Two qubits with XY exchange, and one mode with rotating-wave coupling

With Pauli matrices X, Y, Z and an untruncated oscillator a, in units of a's quantum,
H = 0.5(Z₁ + Z₂) − 0.25(X₁X₂ + Y₁Y₂) + a†a + [(X₂ − iY₂)a† + h.c.].
Bound the ground energy E from below, by sums of squares and by constraints on the ground state's moments.

Bounds are rounded outwards (lower ones down, upper ones up). Gaps and percentages come from the printed numbers, unless stated otherwise.

H is real and commutes with Z₁Z₂(−1)^(a†a). A Ritz state with up to 2 quanta gives E ≤ −2.06155281, which is S ≈ 1.06 below the uncoupled level at −1.000. Dropping the square A†A with A = X₂ − iY₂ + a leaves −2 + 0.5Z₁ − 1.5Z₂ − 0.25(X₁X₂ + Y₁Y₂), so E ≥ −4.0616, a gap of 1.9 S.

Any other squares A†A may be dropped too, if what remains acts on the qubits alone. Letting A combine a, a† and qubit operators of the same symmetry gives −2.8231, closing 62% of that gap. Further terms in A, the best pair first, with the runners-up in brackets:
Z₂a and Z₂a†: −2.06222, 99.97% closed (in their place, the pair with Z₁Z₂a would reach about −2.45100 and that with X₁X₂a −2.79962).

Pruned and rounded, such a certificate is H = R + Σ Qᵢⱼvᵢ†vⱼ, with Q positive semidefinite and given by its lower triangle:
v = (X₂, iY₂, a, a†, Z₂a, Z₂a†),
Q = [0.53; 0.05, 0.53; 0.24, −0.24, 0.25; 0.26, 0.26, 0, 0.25; −0.24, 0.24, −0.24, 0, 0.25; 0.26, 0.26, 0, 0.24, 0, 0.25].
Expanding reproduces H's terms with oscillators, here up to adjoints:
X₂a: 0.24 + 0.26 + 0.24 + 0.26 = 1
iY₂a: 0.24 + 0.26 + 0.24 + 0.26 = 1
a†a: 0.25 + 0.25 + 0.25 + 0.25 = 1
Z₂a†a: −2·0.24 + 2·0.24 = 0
What remains is R = −1.56 + 0.5Z₁ + 0.12Z₂ − 0.25(X₁X₂ + Y₁Y₂), whose lowest eigenvalue gives E ≥ −2.189. This short version closes 94% of the first gap.

Allowing every A that is linear in the oscillator is the same as minimizing ⟨H⟩ over moments of degree 2 with all ⟨A†A⟩ ≥ 0, and gives −2.061638. An eigenstate also has ⟨[H, O]⟩ = 0, which that optimum violates. Of the most violated cases, these four gain most, with shares from unrounded bounds:
[H, iY₁a] = −iY₁X₂ − Y₁Y₂ + X₁a − iY₁a + 0.5Z₁X₂a has the mean 0.0014. Imposed alone, it closes under 1% of what is left.
[H, X₁a] = −X₁X₂ + iX₁Y₂ − X₁a + iY₁a + 0.5iZ₁Y₂a has the mean 0.0014. Imposed alone, it closes under 1% of what is left.
[H, X₁Z₂a] = X₁X₂ − iX₁Y₂ + 0.5iY₂a − X₁Z₂a + iY₁Z₂a − 2(X₁X₂a² − X₁X₂a†a) − 2i(X₁Y₂a² + X₁Y₂a†a) has the mean 0.0014. Imposed alone, it closes under 1% of what is left.
[H, iY₁Z₂a] = iY₁X₂ + Y₁Y₂ + 0.5X₂a + X₁Z₂a − iY₁Z₂a − 2i(Y₁X₂a² − Y₁X₂a†a) + 2(Y₁Y₂a² + Y₁Y₂a†a) has the mean 0.0014. Imposed alone, it closes under 1% of what is left.
A ground state has ⟨O†[H, O]⟩ ≥ 0 as well, since O cannot lower its energy. One case limits the fourth moment:
O = a²: ⟨2X₂a†²a − 2iY₂a†²a + 2a†²a²⟩ ≤ 0.

In the table O runs over the products whose commutator fits the degree, and ⟨Oᵢ†[H, Oⱼ]⟩ is a positive matrix. A row keeps the bound from a subset of its constraints if that came out higher.
constraints | moments | lower bound | gap/S | time
degree 2: squares | 27 | −2.061638 | 8.0e-5 | 10 ms
and [H, O] | 27 | −2.06155282* | 9.4e-9 | 10 ms
and O†[H, O] | 27 | −2.06155282* | 9.4e-9 | 30 ms
degree 4: squares alone | 65 | −2.061638 | 8.0e-5 | 20 ms
and O†[H, O] for O = a² | 65 | −2.06155283 | 1.9e-8 | 30 ms
and [H, O] | 65 | −2.06155282* | 9.4e-9 | 30 ms
and O†[H, O] | 65 | −2.06155282* | 9.4e-9 | 90 ms
*Proved, but the solver was too inaccurate to tell whether these constraints give more.
Squares of degree 4 alone gain nothing, as their quartic terms cannot cancel. The solver's residuals are bounded with the ground state's ‖aᵏψ‖ ≤ 2ᵏ, which follows from taking those powers for O. Maximizing ⟨H⟩ under the last row's constraints gives E ≤ −2.0615526 with no trial state.

With ⟨H⟩ held below the Ritz bound, the sixth row encloses these moments of the equal mixture of ground states:
moment | first row's optimum (uncertified) | proved
⟨Z₁⟩ | −0.940 | [−0.9412, −0.9411]
⟨Z₂⟩ | within 1e-4 of 0 | [−0.0001, 0.0001]
⟨X₁X₂⟩ | 0.243 | [0.2425, 0.2426]
⟨Y₁Y₂⟩ | 0.243 | [0.2425, 0.2426]
⟨X₂a⟩ | −0.490 | [−0.4851, −0.4850]
⟨iY₂a⟩ | −0.490 | [−0.4851, −0.4850]
⟨a²⟩ | within 1e-4 of 0 | [−0.0001, 0.0001]
⟨a†a⟩ | 0.489 | [0.4705, 0.4706]